The ground state's angular momentum in a quantum ring in a non-uniform field

The Hamiltonian H = (−i∇ − A)² − 6r² acts on the continuum ring 1/2 < r < 1, with ∂ψ/∂r = 0 at r = 1/2 and ψ = 0 at r = 1. The field is B = 14 − 4r², in the hole too, plus a line of 0.25 flux quanta at the centre, so A_φ = 0.25/r + 7r − r³. Which angular factor e^(imφ) has the lowest level E, and what is E?

Bounds are rounded outwards (lower ones down, upper ones up). Gaps come from the printed numbers.

The enclosed flux is Φ = 0.25 + 7r² − r⁴ quanta, and sector m has the potential (m − Φ)²/r² − 6r². Since 1.9375 ≤ Φ ≤ 6.25, any m < 1 or m > 7 has a higher potential everywhere than the nearer of those two, and can't be lowest. Put r = 1/2 + ½x and call the radial function f(x). For f > 0 obeying the boundary conditions, a sector's lowest level lies within the range of Hf/f (Barta). When its numerator and denominator are expanded in x^j(1 − x)^(n − j), with n the larger degree, Hf/f is a weighted mean of the ratios of their coefficients. Numerical solutions suggest separating the sectors at 12.8.

m = 3: Hf = [−(256 + 512x + 256x²)f″ − (256 + 256x)f′ + (193 − 2152x + 1380x² + 2040x³ + 6x⁴ − 280x⁵ − 28x⁶ + 8x⁷ + x⁸)f]/(64 + 128x + 64x²), with f′(0) = 0.
  f = (1 − x)(3 + 3x − 4x³ + 2x⁴), f′ = −6x − 12x² + 24x³ − 10x⁴,
  Hf/f = (2115 + 6411x + 9972x² − 1776x³ + 2332x⁴ − 10646x⁵ − 6324x⁶ + 3996x⁷ + 1159x⁸ − 445x⁹ − 88x¹⁰ + 12x¹¹ + 2x¹²)/(192 + 576x + 576x² − 64x³ − 384x⁴ + 128x⁶).
The ratios are 2115/192 ≈ 11.02, 31791/2880 ≈ 11.04, 220083/19584 ≈ 11.24, 915849/79616 ≈ 11.50, 2539828/215040 ≈ 11.81, 4931424/405888 ≈ 12.15, 6845528/548480 ≈ 12.48, 6799208/534528 ≈ 12.72, 4749808/373056 ≈ 12.73, 2246224/182080 ≈ 12.34, 669360/59136 ≈ 11.32, 108944/11520 ≈ 9.46, 6720/1024 ≈ 6.56, all below 12.8.

m = 1: Hf = [−(256 + 512x + 256x²)f″ − (256 + 256x)f′ + (129 + 1176x + 2788x² + 1784x³ − 58x⁴ − 280x⁵ − 28x⁶ + 8x⁷ + x⁸)f]/(64 + 128x + 64x²).
  f = (1 − x)(3 + 3x − 2x²), f′ = −10x + 6x²,
  Hf/f = (2947 + 11083x + 16242x² + 11364x³ − 398x⁴ − 4582x⁵ − 808x⁶ + 500x⁷ + 83x⁸ − 13x⁹ − 2x¹⁰)/(192 + 576x + 448x² − 64x³ − 128x⁴).
The ratios are 2947/192 ≈ 15.35, 40553/2496 ≈ 16.25, 248604/14272 ≈ 17.42, 893928/47296 ≈ 18.90, 2083768/100672 ≈ 20.70, 3280328/143936 ≈ 22.79, 3520320/140096 ≈ 25.13, 2535392/91712 ≈ 27.65, 1169968/38656 ≈ 30.27, 311824/9472 ≈ 32.92, 36416/1024 ≈ 35.56, all above 12.8.

m = 2: Hf = [−(256 + 512x + 256x²)f″ − (256 + 256x)f′ − (95 + 488x − 2084x² − 1912x³ + 26x⁴ + 280x⁵ + 28x⁶ − 8x⁷ − x⁸)f]/(64 + 128x + 64x²).
  f = (1 − x)(10 + 10x − 9x² − x³ + 2x⁴), f′ = −38x + 24x² + 12x³ − 10x⁴,
  Hf/f = (8778 + 20794x + 22959x² + 20895x³ − 12398x⁴ − 23328x⁵ − 590x⁶ + 6170x⁷ + 570x⁸ − 594x⁹ − 73x¹⁰ + 15x¹¹ + 2x¹²)/(640 + 1920x + 1344x² − 576x³ − 576x⁴ + 192x⁵ + 128x⁶).
The ratios are 8778/640 ≈ 13.72, 126130/9600 ≈ 13.14, 831041/64704 ≈ 12.84, 3325315/259264 ≈ 12.83, 8984932/688320 ≈ 13.05, 17198984/1276608 ≈ 13.47, 23783240/1697600 ≈ 14.01, 23795896/1632576 ≈ 14.58, 16999520/1128384 ≈ 15.07, 8413248/547520 ≈ 15.37, 2725776/177408 ≈ 15.36, 516912/34560 ≈ 14.96, 43200/3072 ≈ 14.06, all above 12.8.

m = 4: Hf = [−(256 + 512x + 256x²)f″ − (256 + 256x)f′ + (993 − 3816x + 676x² + 2168x³ + 38x⁴ − 280x⁵ − 28x⁶ + 8x⁷ + x⁸)f]/(64 + 128x + 64x²).
  f = (1 − x)(5 + 5x + 4x² − 9x³ + 3x⁴), f′ = −2x − 39x² + 48x³ − 15x⁴,
  Hf/f = (5477 + 7901x + 24368x² − 14589x³ + 31857x⁴ − 10070x⁵ − 18872x⁶ + 4942x⁷ + 2567x⁸ − 551x⁹ − 152x¹⁰ + 15x¹¹ + 3x¹²)/(320 + 960x + 1216x² + 256x³ − 704x⁴ − 192x⁵ + 192x⁶).
The ratios are 5477/320 ≈ 17.12, 73625/4800 ≈ 15.34, 472761/32896 ≈ 14.37, 1868586/135616 ≈ 13.78, 5011896/373120 ≈ 13.43, 9588856/719552 ≈ 13.33, 13405448/995200 ≈ 13.47, 13754800/993344 ≈ 13.85, 10219248/709696 ≈ 14.40, 5320528/353920 ≈ 15.03, 1827856/116992 ≈ 15.62, 369184/23040 ≈ 16.02, 32896/2048 ≈ 16.06, all above 12.8.

m = 5: Hf = [−(256 + 512x + 256x²)f″ − (256 + 256x)f′ + (2305 − 5480x − 28x² + 2296x³ + 70x⁴ − 280x⁵ − 28x⁶ + 8x⁷ + x⁸)f]/(64 + 128x + 64x²).
  f = (1 − x)(5 + 5x + x² − 3x³), f′ = −8x − 12x² + 12x³,
  Hf/f = (13573 − 1539x − 659x² + 11233x³ + 28242x⁴ + 1330x⁵ − 8358x⁶ − 590x⁷ + 857x⁸ + 97x⁹ − 23x¹⁰ − 3x¹¹)/(320 + 960x + 1024x² + 256x³ − 320x⁴ − 192x⁵).
The ratios are 13573/320 ≈ 42.42, 147764/4480 ≈ 32.98, 730466/28224 ≈ 25.88, 2175592/105472 ≈ 20.63, 4388792/259392 ≈ 16.92, 6405728/440192 ≈ 14.55, 7021616/525248 ≈ 13.37, 5825216/440064 ≈ 13.24, 3558544/253312 ≈ 14.05, 1496640/95232 ≈ 15.72, 382112/20992 ≈ 18.20, 44160/2048 ≈ 21.56, all above 12.8.

m = 6: Hf = [−(256 + 512x + 256x²)f″ − (256 + 256x)f′ + (4129 − 7144x − 732x² + 2424x³ + 102x⁴ − 280x⁵ − 28x⁶ + 8x⁷ + x⁸)f]/(64 + 128x + 64x²).
  f = (1 − x)(2 + 2x + 3x² − 3x³), f′ = 2x − 18x² + 12x³,
  Hf/f = (7746 + 1138x + 16603x² − 18147x³ + 24288x⁴ + 9112x⁵ − 7582x⁶ − 1186x⁷ + 774x⁸ + 110x⁹ − 21x¹⁰ − 3x¹¹)/(128 + 384x + 576x² + 320x³ − 192x⁴ − 192x⁵).
The ratios are 7746/128 ≈ 60.52, 86344/1792 ≈ 48.18, 454013/11456 ≈ 39.63, 1460580/43904 ≈ 33.27, 3169560/111424 ≈ 28.45, 4883296/195584 ≈ 24.97, 5498312/241216 ≈ 22.79, 4564512/208256 ≈ 21.92, 2745600/122944 ≈ 22.33, 1133056/47104 ≈ 24.05, 285392/10496 ≈ 27.19, 32832/1024 ≈ 32.06, all above 12.8.

m = 7: Hf = [−(256 + 512x + 256x²)f″ − (256 + 256x)f′ + (6465 − 8808x − 1436x² + 2552x³ + 134x⁴ − 280x⁵ − 28x⁶ + 8x⁷ + x⁸)f]/(64 + 128x + 64x²).
  f = (1 − x)(2 + 2x + 3x² − 3x³), f′ = 2x − 18x² + 12x³,
  Hf/f = (12418 + 2482x + 18875x² − 31299x³ + 27488x⁴ + 11672x⁵ − 7870x⁶ − 1282x⁷ + 774x⁸ + 110x⁹ − 21x¹⁰ − 3x¹¹)/(128 + 384x + 576x² + 320x³ − 192x⁴ − 192x⁵).
The ratios are 12418/128 ≈ 97.02, 139080/1792 ≈ 77.61, 726685/11456 ≈ 63.43, 2299236/43904 ≈ 52.37, 4852376/111424 ≈ 43.55, 7171552/195584 ≈ 36.67, 7627496/241216 ≈ 31.62, 5903008/208256 ≈ 28.34, 3292032/122944 ≈ 26.78, 1266176/47104 ≈ 26.88, 301392/10496 ≈ 28.71, 33344/1024 ≈ 32.56, all above 12.8.

So the ground state has m = 3. Polynomials fitted to flatten Hf/f about the numerical energies, checked exactly, for it and for m = 2, which lies about 1.90 higher:
degree | E ≥ | E ≤ | m = 2 level ≥ | ≤ | E's gap/splitting | seconds
3 | 10.0 | 18.6 | 11 | 27 | 4.5 | 0.01
4 | 9.6 | 18.1 | 12.6 | 16.7 | 4.5 | 0.01
6 | 11.675 | 11.752 | 13.565 | 13.650 | 0.041 | 0.02
8 | 11.7070 | 11.7169 | 13.6045 | 13.6100 | 0.0052 | 0.02
11 | 11.71169 | 11.71182 | 13.6072774 | 13.6072830 | 6.8e-5 | 0.04
15 | 11.71175067 | 11.71175102 | 13.60728019323 | 13.60728019389 | 1.8e-7 | 0.07

The candidate sectors' lowest levels are about 20.414 (m = 1), 13.607 (m = 2), 11.712 (m = 3), 14.425 (m = 4), 21.284 (m = 5), 31.685 (m = 6) and 44.977 (m = 7).

The lowest sector as B is scaled, with the flux line fixed:
factor | m | lower | upper
0.3 | 1 | 10.3385 | 10.3386
0.55 | 2 | 10.8514 | 10.8515
0.85 | 3 | 11.8517 | 11.8518
1 | 3 | 11.7117 | 11.7118
1.1 | 3 | 12.0546 | 12.0548
So E is lower at factor 1 than at 0.85, although the field is stronger.